Which solvable potential comes closest to a rounded cone?

In the continuum in three dimensions, H = −∇² + V(r) (ħ = 1, mass ½), with V(r) = 0.2√(1 + r²). With n radial nodes, bound the levels (n = 0, ℓ = 1), (n = 0, ℓ = 2), (n = 1, ℓ = 1) and (n = 2, ℓ = 0) by pointwise comparison with solvable potentials. Errors, in brackets, are relative to the kinetic energy.

Bounds are rounded outwards (lower ones down, upper ones up). Errors and the gap come from the printed numbers.

Let U be V plus the centrifugal term. If U − W ≥ c everywhere, min–max puts each level above c plus W's level, and U − W ≤ c puts it below. Each c is proved in interval arithmetic, for rounded parameters. Only some of the forms tried are listed. On each side the last is the best, leaving aside any that barely improves on a simpler one. Errors are measured from the middle of the node count's interval.

For n = 0, ℓ = 1, U = 0.2√(1 + r²) + 2/r², and a validated node count gives 1.17828 < E < 1.17829, with a kinetic energy near 0.374.
- The Coulomb form, W = s(s − 1)/r² − b/r, has the level −b²/(2n + 2s)². With s = 2 and b = 2.31: W = 2/r² − 2.31/r and U − W ≥ 1.3879, tightest at r ≈ 3.5. Adding −(2.31/4)² ≈ −0.3335 gives E ≥ 1.054 (33%).
- The Pöschl–Teller form, W = α²s(s − 1)/sinh²(αr) − α²b(b + 1) sech²(αr), has the level −α²(b − s − 2n)² if b > s + 2n. With α = 0.14, s = 1.91 and b = 9.05: W = 0.03406676/sinh²(0.14r) − 1.782669 sech²(0.14r) and U − W ≥ 2.17212, tightest at r ≈ 2.3 and 5.0. Adding −(0.14·7.14)² ≈ −0.99920 gives E ≥ 1.1729 (1.4%).
- From below, the search found no gain from moving s away from 2 in the Coulomb form.
- The oscillator form, W = s(s − 1)/r² + b²r², has the level b(4n + 2s + 1). With s = 2 and b = 0.156: W = 2/r² + 0.024336r² and U − W ≤ 0.4353, tightest at r ≈ 4.0. Adding 0.156·5 ≈ 0.7800 gives E ≤ 1.216 (10%).
- The trigonometric Rosen–Morse form, W = s(s − 1)α²/sin²(αr) − bα cot(αr), has the level −b²/(2n + 2s)² + α²(n + s)² inside a wall at π/α. With α = 0.28, s = 2.6 and b = 2.43: W = 0.326144/sin²(0.28r) − 0.6804 cot(0.28r) and U − W ≤ 0.8814, tightest at r ≈ 2.3 and 5.0. Adding 0.728² − (2.43/5.2)² ≈ 0.31161 gives E ≤ 1.194 (4.2%).
- From above, the search found no gain from moving s away from 2 in the oscillator form.
The gap is 5.6%. This is how far the two best curves lie from U:
r | 1.5 | 2.5 | 3.8 | 5.3 | 6.9
probability inside r | 2% | 15% | 51% | 86% | 98%
Pöschl–Teller, below | 0.0224 | 0.0003 | 0.0027 | 0.0004 | 0.0254
trigonometric Rosen–Morse, above | 0.0699 | 0.0009 | 0.0060 | 0.0009 | 0.0747

For n = 0, ℓ = 2, U = 0.2√(1 + r²) + 6/r², and a validated node count gives 1.47504 < E < 1.47505, with a kinetic energy near 0.477.
- Coulomb, with s = 3 and b = 3.96: W = 6/r² − 3.96/r and U − W ≥ 1.8019, tightest at r ≈ 4.5. Adding −(3.96/6)² ≈ −0.4356 gives E ≥ 1.366 (23%).
- Pöschl–Teller, with α = 0.1, s = 2.81 and b = 15.3: W = 0.050861/sinh²(0.1r) − 2.4939 sech²(0.1r) and U − W ≥ 3.03086, tightest at r ≈ 3.4 and 6.8. Adding −(0.1·12.49)² ≈ −1.56000 gives E ≥ 1.4708 (0.89%).
- Oscillator, with s = 3 and b = 0.14: W = 6/r² + 0.0196r² and U − W ≤ 0.5299, tightest at r ≈ 5.0. Adding 0.14·7 ≈ 0.9800 gives E ≤ 1.510 (7.3%).
- Trigonometric Rosen–Morse, with α = 0.22, s = 3.78 and b = 3.94: W = 0.50860656/sin²(0.22r) − 0.8668 cot(0.22r) and U − W ≤ 1.06332, tightest at r ≈ 3.1 and 6.0. Adding 0.8316² − (3.94/7.56)² ≈ 0.41995 gives E ≤ 1.4833 (1.7%).

For n = 1, ℓ = 1, U = 0.2√(1 + r²) + 2/r², and a validated node count gives 1.6934 < E < 1.6935, with a kinetic energy near 0.550.
- Coulomb, with s = 2 and b = 3.97: W = 2/r² − 3.97/r and U − W ≥ 1.8041, tightest at r ≈ 4.5. Adding −(3.97/6)² ≈ −0.4378 gives E ≥ 1.366 (60%).
- Pöschl–Teller, with α = 0.11, s = 1.89 and b = 13.6: W = 0.02035341/sinh²(0.11r) − 2.402576 sech²(0.11r) and U − W ≥ 2.8227, tightest at r ≈ 2.1 and 7.3. Adding −(0.11·9.71)² ≈ −1.1408 gives E ≥ 1.681 (2.3%).
- Oscillator, with s = 2 and b = 0.129: W = 2/r² + 0.016641r² and U − W ≤ 0.6176, tightest at r ≈ 5.9. Adding 0.129·9 ≈ 1.1610 gives E ≤ 1.779 (16%).
- Trigonometric Rosen–Morse, with α = 0.23, s = 2.78 and b = 3.32: W = 0.26177036/sin²(0.23r) − 0.7636 cot(0.23r) and U − W ≤ 1.1636, tightest at r ≈ 2.1 and 7.2. Adding 0.8694² − (3.32/7.56)² ≈ 0.5630 gives E ≤ 1.727 (6.1%).

For n = 2, ℓ = 0, U = 0.2√(1 + r²), and a validated node count gives 1.9121 < E < 1.9122, with a kinetic energy near 0.622.
- Pöschl–Teller, with α = 0.12, s = 0.96 and b = 12.4: W = −0.00055296/sinh²(0.12r) − 2.392704 sech²(0.12r) and U − W ≥ 2.6787, tightest at r ≈ 1.0 and 7.6. Adding −(0.12·7.44)² ≈ −0.7971 gives E ≥ 1.881 (5.0%).
- Oscillator, with s = 1 and b = 0.121: W = 0.014641r² and U − W ≤ 0.6977, tightest at r ≈ 6.8. Adding 0.121·11 ≈ 1.3310 gives E ≤ 2.029 (19%).
- Trigonometric Rosen–Morse, with α = 0.24, s = 1.88 and b = 2.63: W = 0.09529344/sin²(0.24r) − 0.6312 cot(0.24r) and U − W ≤ 1.2754, tightest at r ≈ 1.4 and 8.2. Adding 0.9312² − (2.63/7.76)² ≈ 0.7523 gives E ≤ 2.028 (19%).

By these comparisons, the step from (n = 0, ℓ = 2) up to (n = 1, ℓ = 1) is between 0.197 and 0.257, which proves their order.